Where are the electrons of Zn¹⁹⁺?

Zn¹⁹⁺ (sodium-like zinc) has 11 electrons and a fixed nucleus, with H = Σᵢ(−½∇ᵢ² − 30/rᵢ) + W (continuum, nonrelativistic, atomic units), where W sums 1/rᵢⱼ over 55 pairs. Let n count the electrons within R of the nucleus. Bound ⟨n⟩ in an exact ground state, of energy E, for R = 0.074, 0.2 and 0.42 bohr.

Bounds are rounded outwards (lower ones down, upper ones up). The gap and percentages come from the printed numbers.

The Hartree–Fock determinant [Ne] 3s ²S gives E ≤ −1579.3. So for any number t, a lower bound L on H + tn gives, in the ground state, t⟨n⟩ ≥ L − E ≥ L + 1579.3. Smearing the 11 electrons to Gaussians of width s lowers their repulsion, and their difference from a screening charge (charges q shaped like exp(−r²/a²)) has a positive Coulomb energy. Dropping that square gives Onsager's inequality W ≥ Σᵢu(rᵢ) − D, with u(r) = maxₛ[Σq erf(r/√(a² + s²))/r − 1/(√(2π)s)] and D = ΣΣqq′/√(π(a² + a′²)). That leaves independent electrons, whose lowest levels we add up. At t = 0, (q, a) = (1.8, 0.052), (6.2, 0.16), (2.9, 0.36) gives D ≤ 272.57 (the unrounded sum of self-energies near 24.9, 95.8, 9.32 and cross terms near 74.9, 16.2, 51.5). At a few radii, with one term for each Gaussian and the smeared electron's self-energy last, adding the terms as rounded:

r | best s | u(r) | screened charge 30 − ru
0.02 | 0.035 | 31.3 + 42.5 + 9.0 − 11.4 = 71.4 | 28.6
0.05 | 0.042 | 25.6 + 41.0 + 9.0 − 9.5 = 66.1 | 26.7
0.1 | 0.060 | 16.7 + 36.7 + 8.7 − 6.6 = 55.5 | 24.5
0.2 | 0.097 | 8.9 + 27.0 + 8.0 − 4.1 = 39.8 | 22.0
0.5 | 0.24 | 3.59 + 12.22 + 5.21 − 1.66 = 19.36 | 20.3
1 | 0.52 | 1.79 + 6.14 + 2.83 − 0.77 = 9.99 | 20.0

Lower bounds on the filled levels of −½∇² − 30/r + u are 1s² −384.31, 2s² −72.07, 2p⁶ −67.92, 3s −27.65, so E ≥ −1347.93 − 272.57 ≥ −1620.5. That gap, 41.2 or 2.6% of the upper bound's size, gets divided by t, so t can't be small, while a large t distorts the atom.

The term tn is a barrier of radius R for t > 0, which bounds the count from below, and a well for t < 0, which bounds it from above. The screening is refitted each time. The table has the best t tried from a round series, and, if that gives information, a smaller and a larger one (or two smaller ones for the well at R = 0.42, where the deepest tried was best).

R | t | L | count
0.074 | 100 | −1427.9 | ≥ 1.51
0.074 | 200 | −1256.4 | ≥ 1.61
0.074 | 500 | −932.8 | ≥ 1.29
0.074 | −70 | −1769.1 | ≤ 2.72
0.074 | −150 | −1956.0 | ≤ 2.52
0.074 | −300 | −2382.8 | ≤ 2.68
0.2 | 20 | −1497.4 | ≥ 4.09
0.2 | 50 | −1345.5 | ≥ 4.67
0.2 | 100 | −1167.2 | ≥ 4.12
0.2 | −30 | −1833.3 | ≤ 8.47
0.2 | −70 | −2152.8 | ≤ 8.20
0.2 | −150 | −2882.6 | ≤ 8.69
0.42 | 20 | −1422.2 | ≥ 7.85
0.42 | 50 | −1146.6 | ≥ 8.65
0.42 | 100 | −949.2 | ≥ 6.30
0.42 | −150 | −3239.1 | ≤ 11.07 (no information)
0.42 | −300 | −4883.6 | ≤ 11.02 (no information)
0.42 | −700 | −9278.1 | ≤ 10.999

For the barrier of height 50 and radius 0.42, (q, a) = (1.9, 0.055), (4.4, 0.17), (4.6, 0.51) gives D ≤ 202.68 and, per electron, the lower bounds 1s² −345.69, 2s² −32.14, 2p⁶ −27.76, 3s −21.68, so H + tn ≥ −943.90 − 202.68 ≥ −1146.6. Hence ⟨n⟩ ≥ (−1146.6 + 1579.3)/50 ≥ 8.65. Keeping the screening of t = 0 would give only 8.34.

For the well of depth 700 and radius 0.42, (q, a) = (1.6, 0.049), (4.5, 0.14), (4.9, 0.23) gives D ≤ 304.99 and, per electron, the lower bounds 1s² −1079.91, 2s² −766.82, 2p⁶ −763.40, 3d −699.21, so H + tn ≥ −8973.07 − 304.99 ≥ −9278.1. Hence ⟨n⟩ ≤ (−9278.1 + 1579.3)/(−700) ≤ 10.999.

Taking the best rows, and that the count lies between 0 and 11:

R | subshells with ⟨r⟩ < R | determinant's count | certified count | enclosed charge 30 − ⟨n⟩
0.074 | 1s | 2.00 | 1.61 to 2.52 | 27.48 to 28.39
0.2 | 1s 2p | 6.42 | 4.67 to 8.20 | 21.80 to 25.33
0.42 | 1s 2s 2p | 9.99 | 8.65 to 10.999 | 19.001 to 21.35

The intervals span 46%, 55% and 24% of the determinant's counts. On average at most 2.35 electrons lie beyond 0.42 bohr, and at least 0.001 do.